A ground-state mean from energy bounds: a cluster–Ising model on a star with four arms

Each site has a spin ½ with Pauli matrices X, Y, Z, and a string is a product of these. Enclose ⟨O⟩ in any ground state, for
  (a) H = −4X₁Z₂Z₃Z₄Z₅ − Z₁X₂ − 4Z₁X₃ − Z₁X₄ − 4Z₁X₅ + Z₁Z₂ + Z₁Z₃ + Z₁Z₄ + Z₁Z₅
    O = −Z₁Z₂ − Z₁Z₃ − Z₁Z₄ − Z₁Z₅
  (b) H = −3X₁Z₂Z₃Z₄Z₅ − 3Z₁X₂ − 3Z₁X₃ − 3Z₁X₄ − 3Z₁X₅ − Z₁Z₂ − Z₁Z₃ − Z₁Z₄ − Z₁Z₅
    O = Z₁Z₂ + Z₁Z₃ + Z₁Z₄ + Z₁Z₅
  (c) H = −4X₁Z₂Z₃Z₄Z₅ − 4Z₁X₂ − 4Z₁X₃ − 4Z₁X₄ − 4Z₁X₅ − 3Z₁Z₂ − 3Z₁Z₃ − 3Z₁Z₄ − 3Z₁Z₅
    O = Z₁X₂ + Z₁X₃ + Z₁X₄ + Z₁X₅

Bounds are rounded outwards (lower ones down, upper ones up). Percentages come from the rounded numbers as printed.

(a) For an upper bound, take the state with Z₁X₂ = Z₁X₃ = Z₁X₄ = Z₁X₅ = X₁Z₂Z₃Z₄Z₅ = 1. Only products of the fixed strings have nonzero means, so ⟨Z₁Z₂⟩ = ⟨Z₁Z₃⟩ = ⟨Z₁Z₄⟩ = ⟨Z₁Z₅⟩ = 0. This gives ⟨H⟩ = −4 − 1 − 4 − 1 − 4 = −14.

If K = H + λO has ⟨K⟩ ≥ L in every state, then in a ground state λ⟨O⟩ is at least L minus the trial energy.

For λ = 1, K = −4X₁Z₂Z₃Z₄Z₅ − Z₁X₂ − 4Z₁X₃ − Z₁X₄ − 4Z₁X₅. On any set of mutually anticommuting strings P, Σ⟨P⟩² ≤ 1, because the operator Σ⟨P⟩P has the mean Σ⟨P⟩² and squares to that same number. These inequalities can be added with weights. The weighted sets
  1 × {Z₁X₂}
  4 × {Z₁X₃}
  1 × {Z₁X₄}
  4 × {Z₁X₅}
  4 × {X₁Z₂Z₃Z₄Z₅}
add up to 4⟨X₁Z₂Z₃Z₄Z₅⟩² + ⟨Z₁X₂⟩² + 4⟨Z₁X₃⟩² + ⟨Z₁X₄⟩² + 4⟨Z₁X₅⟩² ≤ 14. By Cauchy–Schwarz, with each squared coupling divided by its coefficient in that sum,
  ⟨K⟩² ≤ 14·(16/4 + 1 + 16/4 + 1 + 16/4) = 196,
so ⟨O⟩ ≥ (−√196 + 14) ≥ 0.000.

For λ = −1, K = −4X₁Z₂Z₃Z₄Z₅ − Z₁X₂ − 4Z₁X₃ − Z₁X₄ − 4Z₁X₅ + 2Z₁Z₂ + 2Z₁Z₃ + 2Z₁Z₄ + 2Z₁Z₅. The weighted sets
  1 × {Z₁X₂, Z₁Z₂}
  4 × {Z₁X₃, Z₁Z₃}
  1 × {Z₁X₄, Z₁Z₄}
  4 × {Z₁X₅, Z₁Z₅}
  2 × {X₁Z₂Z₃Z₄Z₅, Z₁Z₂}
  2 × {X₁Z₂Z₃Z₄Z₅, Z₁Z₄}
add up to 4⟨X₁Z₂Z₃Z₄Z₅⟩² + ⟨Z₁X₂⟩² + 4⟨Z₁X₃⟩² + ⟨Z₁X₄⟩² + 4⟨Z₁X₅⟩² + 3⟨Z₁Z₂⟩² + 4⟨Z₁Z₃⟩² + 3⟨Z₁Z₄⟩² + 4⟨Z₁Z₅⟩² ≤ 14. By Cauchy–Schwarz,
  ⟨K⟩² ≤ 14·(16/4 + 1 + 16/4 + 1 + 16/4 + 4/3 + 4/4 + 4/3 + 4/4) = 784/3,
so ⟨O⟩ ≤ (√(784/3) − 14) ≤ 2.166.

Hence 0.000 ≤ ⟨O⟩ ≤ 2.166, which is 27% of [−4, 4]. Numerically (uncertified) ⟨O⟩ ≈ 0.698.

(b) For an upper bound, take the state with Z₁X₂ = Z₁X₃ = Z₁X₄ = Z₁X₅ = X₁Z₂Z₃Z₄Z₅ = 1. Then ⟨Z₁Z₂⟩ = ⟨Z₁Z₃⟩ = ⟨Z₁Z₄⟩ = ⟨Z₁Z₅⟩ = 0. This gives ⟨H⟩ = −3 − 3 − 3 − 3 − 3 = −15.

For λ = 1, K = −3X₁Z₂Z₃Z₄Z₅ − 3Z₁X₂ − 3Z₁X₃ − 3Z₁X₄ − 3Z₁X₅. The weighted sets
  1 × {Z₁X₂}
  1 × {Z₁X₃}
  1 × {Z₁X₄}
  1 × {Z₁X₅}
  1 × {X₁Z₂Z₃Z₄Z₅}
add up to ⟨X₁Z₂Z₃Z₄Z₅⟩² + ⟨Z₁X₂⟩² + ⟨Z₁X₃⟩² + ⟨Z₁X₄⟩² + ⟨Z₁X₅⟩² ≤ 5. By Cauchy–Schwarz,
  ⟨K⟩² ≤ 5·(9 + 9 + 9 + 9 + 9) = 225,
so ⟨O⟩ ≥ (−√225 + 15) ≥ 0.000.

For λ = −1, K = −3X₁Z₂Z₃Z₄Z₅ − 3Z₁X₂ − 3Z₁X₃ − 3Z₁X₄ − 3Z₁X₅ − 2Z₁Z₂ − 2Z₁Z₃ − 2Z₁Z₄ − 2Z₁Z₅. The weighted sets
  4 × {Z₁X₂, Z₁Z₂}
  4 × {Z₁X₃, Z₁Z₃}
  4 × {Z₁X₄, Z₁Z₄}
  4 × {Z₁X₅, Z₁Z₅}
  1 × {X₁Z₂Z₃Z₄Z₅, Z₁Z₂}
  1 × {X₁Z₂Z₃Z₄Z₅, Z₁Z₃}
  1 × {X₁Z₂Z₃Z₄Z₅, Z₁Z₄}
  1 × {X₁Z₂Z₃Z₄Z₅, Z₁Z₅}
add up to 4⟨X₁Z₂Z₃Z₄Z₅⟩² + 4⟨Z₁X₂⟩² + 4⟨Z₁X₃⟩² + 4⟨Z₁X₄⟩² + 4⟨Z₁X₅⟩² + 5⟨Z₁Z₂⟩² + 5⟨Z₁Z₃⟩² + 5⟨Z₁Z₄⟩² + 5⟨Z₁Z₅⟩² ≤ 20. By Cauchy–Schwarz,
  ⟨K⟩² ≤ 20·(9/4 + 9/4 + 9/4 + 9/4 + 9/4 + 4/5 + 4/5 + 4/5 + 4/5) = 289,
so ⟨O⟩ ≤ (√289 − 15) ≤ 2.000.

Hence 0.000 ≤ ⟨O⟩ ≤ 2.000, which is 25% of [−4, 4]. Numerically ⟨O⟩ ≈ 0.684.

(c) For an upper bound, start from the state with Z₁X₂ = Z₁X₃ = Z₁X₄ = Z₁X₅ = X₁Z₂Z₃Z₄Z₅ = 1. With c = cos θ and s = sin θ, U = exp(iθG/2) has U†PU = cP + i·sPG if P anticommutes with G. Apply U in turn for
  G = Y₂, c₁ = 12/13, s₁ = 5/13
  G = Y₅, c₂ = 12/13, s₂ = 5/13
  G = Y₄, c₃ = 12/13, s₃ = 5/13
  G = Y₃, c₄ = 12/13, s₄ = 5/13
Only products of the fixed strings have nonzero means in the starting state, so ⟨X₁Z₂Z₃Z₄Z₅⟩ = c₁c₂c₃c₄ = 20736/28561, ⟨Z₁X₂⟩ = c₁ = 12/13, ⟨Z₁X₃⟩ = c₄ = 12/13, ⟨Z₁X₄⟩ = c₃ = 12/13, ⟨Z₁X₅⟩ = c₂ = 12/13, ⟨Z₁Z₂⟩ = s₁ = 5/13, ⟨Z₁Z₃⟩ = s₄ = 5/13, ⟨Z₁Z₄⟩ = s₃ = 5/13, ⟨Z₁Z₅⟩ = s₂ = 5/13. This gives ⟨H⟩ = −4·(20736/28561) − 4·(12/13) − 4·(12/13) − 4·(12/13) − 4·(12/13) − 3·(5/13) − 3·(5/13) − 3·(5/13) − 3·(5/13) ≤ −22.2887.

For λ = 2, K = −4X₁Z₂Z₃Z₄Z₅ − 2Z₁X₂ − 2Z₁X₃ − 2Z₁X₄ − 2Z₁X₅ − 3Z₁Z₂ − 3Z₁Z₃ − 3Z₁Z₄ − 3Z₁Z₅. The weighted sets
  2 × {Z₁X₂, Z₁Z₂}
  2 × {Z₁X₃, Z₁Z₃}
  2 × {Z₁X₄, Z₁Z₄}
  2 × {Z₁X₅, Z₁Z₅}
  1 × {X₁Z₂Z₃Z₄Z₅, Z₁Z₂}
  1 × {X₁Z₂Z₃Z₄Z₅, Z₁Z₃}
  1 × {X₁Z₂Z₃Z₄Z₅, Z₁Z₄}
  1 × {X₁Z₂Z₃Z₄Z₅, Z₁Z₅}
add up to 4⟨X₁Z₂Z₃Z₄Z₅⟩² + 2⟨Z₁X₂⟩² + 2⟨Z₁X₃⟩² + 2⟨Z₁X₄⟩² + 2⟨Z₁X₅⟩² + 3⟨Z₁Z₂⟩² + 3⟨Z₁Z₃⟩² + 3⟨Z₁Z₄⟩² + 3⟨Z₁Z₅⟩² ≤ 12. By Cauchy–Schwarz,
  ⟨K⟩² ≤ 12·(16/4 + 4/2 + 4/2 + 4/2 + 4/2 + 9/3 + 9/3 + 9/3 + 9/3) = 288,
so ⟨O⟩ ≥ (−√288 + 22.2887)/2 ≥ 2.659.

For λ = −4, K = −4X₁Z₂Z₃Z₄Z₅ − 8Z₁X₂ − 8Z₁X₃ − 8Z₁X₄ − 8Z₁X₅ − 3Z₁Z₂ − 3Z₁Z₃ − 3Z₁Z₄ − 3Z₁Z₅. The weighted sets
  8 × {Z₁X₂, Z₁Z₂}
  8 × {Z₁X₃, Z₁Z₃}
  8 × {Z₁X₄, Z₁Z₄}
  8 × {Z₁X₅, Z₁Z₅}
  1 × {X₁Z₂Z₃Z₄Z₅, Z₁Z₂}
  1 × {X₁Z₂Z₃Z₄Z₅, Z₁Z₃}
  1 × {X₁Z₂Z₃Z₄Z₅, Z₁Z₄}
  1 × {X₁Z₂Z₃Z₄Z₅, Z₁Z₅}
add up to 4⟨X₁Z₂Z₃Z₄Z₅⟩² + 8⟨Z₁X₂⟩² + 8⟨Z₁X₃⟩² + 8⟨Z₁X₄⟩² + 8⟨Z₁X₅⟩² + 9⟨Z₁Z₂⟩² + 9⟨Z₁Z₃⟩² + 9⟨Z₁Z₄⟩² + 9⟨Z₁Z₅⟩² ≤ 36. By Cauchy–Schwarz,
  ⟨K⟩² ≤ 36·(16/4 + 64/8 + 64/8 + 64/8 + 64/8 + 9/9 + 9/9 + 9/9 + 9/9) = 1440,
so ⟨O⟩ ≤ (√1440 − 22.2887)/4 ≤ 3.915.

Hence 2.659 ≤ ⟨O⟩ ≤ 3.915, which is 16% of [−4, 4]. Numerically ⟨O⟩ ≈ 3.627.